Magnetization steps of spins 1/2 on a 10-site fragment of the square lattice

All 10 sites have spin s = 1/2. H = Σ J Sᵢ·Sⱼ over 11 bonds:
J = 1 on 1–2, 1–3, 2–4, 3–4, 4–5, 5–6, 5–8, 7–8, 7–9, 8–10, 9–10
Bound the lowest energy E(S) of each total spin. With M the total Sᶻ, which M are provably the ground state's in H − hM?

Bounds on E(S) are rounded outwards (lower ones down, upper ones up). Gaps, steps and percentages come from the printed numbers.

The polarized state has E(5) = 11×0.25 = 2.75. A magnon Σ uᵢS⁻ᵢ lowers this by ε if εuᵢ = Σⱼ J sⱼ(uᵢ − uⱼ). Here Σⱼ J sⱼ is 1 on {1,2,3,7,9,10}, 1.5 on {4,5,8} and 0.5 on {6}, which leads to ε(ε − 1)³(ε − 5/2)(ε² − 2ε + 1/2)(ε³ − (7/2)ε² + 3ε − 1/4) = 0. The largest ε is 2.5. Magnons are bosons whose hard cores and SᶻSᶻ repulsion (J > 0) only raise the energy, so E(5 − k) ≥ 2.75 − 2.5k, and ε is the saturation field. A mode with this ε has u = 7 on {4,8}, 2 on {1,6,9}, −3 on {2,3,7,10} and −8 on {5}.

For S = 3, split H − 2M into solvable pieces, whose minima add up to a lower bound. S(A) sums the spins on the sites A, and a ⊗ b → c gives the sizes of two spins and of their sum. M′ is a piece's own M:
  (1/2) S₁·S₂ − (1/2)M′ is least at 1/2 ⊗ 1/2 → 0: (1/2)×(−3/4) − (1/2)×0 = −3/8; likewise S₁·S₃, S₇·S₉ and S₉·S₁₀
  (1/2) S₄·S₅ − (1/2)M′ is least at 1/2 ⊗ 1/2 → 0: (1/2)×(−3/4) − (1/2)×0 = −3/8; likewise S₅·S₈
  S₅·S₆ − M′ is least at 1/2 ⊗ 1/2 → 0: −3/4 − 1×0 = −3/4
  (1/3) S₄·S(2,3) − (1/2)M′ is least at 1/2 ⊗ 1 → 1/2: (1/3)×(−1) − (1/2)×(1/2) = −7/12; likewise S₈·S(7,10)
  (1/6) S₄·S(2,3,5) is least at 1/2 ⊗ 3/2 → 1: (1/6)×(−5/4) = −5/24; likewise S₈·S(5,7,10)
  (1/3) S₅·S(4,8) is least at 1/2 ⊗ 1 → 1/2: (1/3)×(−1) = −1/3
  (1/2) S(1,4)·S(2,3) − M′ is least at 1 ⊗ 1 → 1: (1/2)×(−1) − 1×1 = −3/2; likewise S(7,10)·S(8,9)
Bonds in several pieces get their full J: 2×1/2 = 1 on 1–2; 1/2 + 1/3 + 1/6 = 1 on 2–4, 4–5 (and bonds equivalent by symmetry). The pieces' fields total 1 + 2×1/2 = 2 on 1…5, 7, 8, 9, 10; 1 on 6. The field missing on single spins costs at most 1×(1/2) = 1/2. The sum is −4×3/8 − 2×3/8 − 3/4 − 2×7/12 − 2×5/24 − 1/3 − 2×3/2 − 1/2 = −101/12, so at M = S, E(S) ≥ −101/12 + 2S.

A moment bound minimizes ⟨H⟩ requiring only ⟨O†O⟩ ≥ 0 for spin polynomials O of a given degree (at degree 3, scalars and vectors on connected sites), and that S² acts as S(S+1) in the moments used. From degree 2 it also uses two facts about a sector's lowest state: ⟨[H, Sᵢ·Sⱼ×Sₖ]⟩ = 0, and ⟨[O, [H, O]]⟩ ≥ 0 for O = Σ c Sᵢ·Sⱼ. At S = 3 the sizes are 17 (<0.1 s), 172 (0.1 s) and 271 (0.2 s) moments. Certified bounds on E(S), with the pieces retuned for each S:
S | multiplets | magnons ≥ | pieces ≥ | degree 1 ≥ | degree 2 ≥ | degree 3 ≥ | trial ≤
4 | 9 | 0.250 | 0.083 | −4.333 | 0.249 | 0.249 | 0.250
3 | 35 | −2.250 | −2.417 | −5.983 | −1.865 | −1.838 | −1.831
2 | 75 | −4.750 | −3.750 | −7.166 | −3.385 | −3.314 | −3.292
1 | 90 | −7.250 | −4.750 | −7.906 | −4.392 | −4.320 | −4.311
0 | 42 | −9.750 | −5.250 | −8.251 | −4.947 | −4.947 | −4.946

Relative to the spectrum's width, about 2.75 + 4.946 = 7.696, the worst gaps to the trial energies are 62% for magnons (at S = 0), 7.6% for pieces (at S = 3), 60% for degree 1 (at S = 4), 1.2% for degree 2 (at S = 2) and 0.29% for degree 3 (at S = 2).

M = S is lowest wherever its trial energy − hS is below the lower bound − hS′ of every other spin S′. That proves these steps below saturation:
  M = 0 between h = 0 and −4.32 + 4.946 = 0.626
  M = 1 between h = −4.311 + 4.947 = 0.636 and −3.314 + 4.311 = 0.997
  M = 2 between h = −3.292 + 4.32 = 1.028 and −1.838 + 3.292 = 1.454
  M = 3 between h = −1.831 + 3.314 = 1.483 and 0.25 + 1.831 = 2.081
  M = 4 between h = 0.25 + 1.838 = 2.088 and 2.75 − 0.25 = 2.5
The widest of these, at M = 0, spans 25% of the saturation field. The graph is bipartite, so Lieb–Mattis gives S = 0 at h = 0 without any numerics.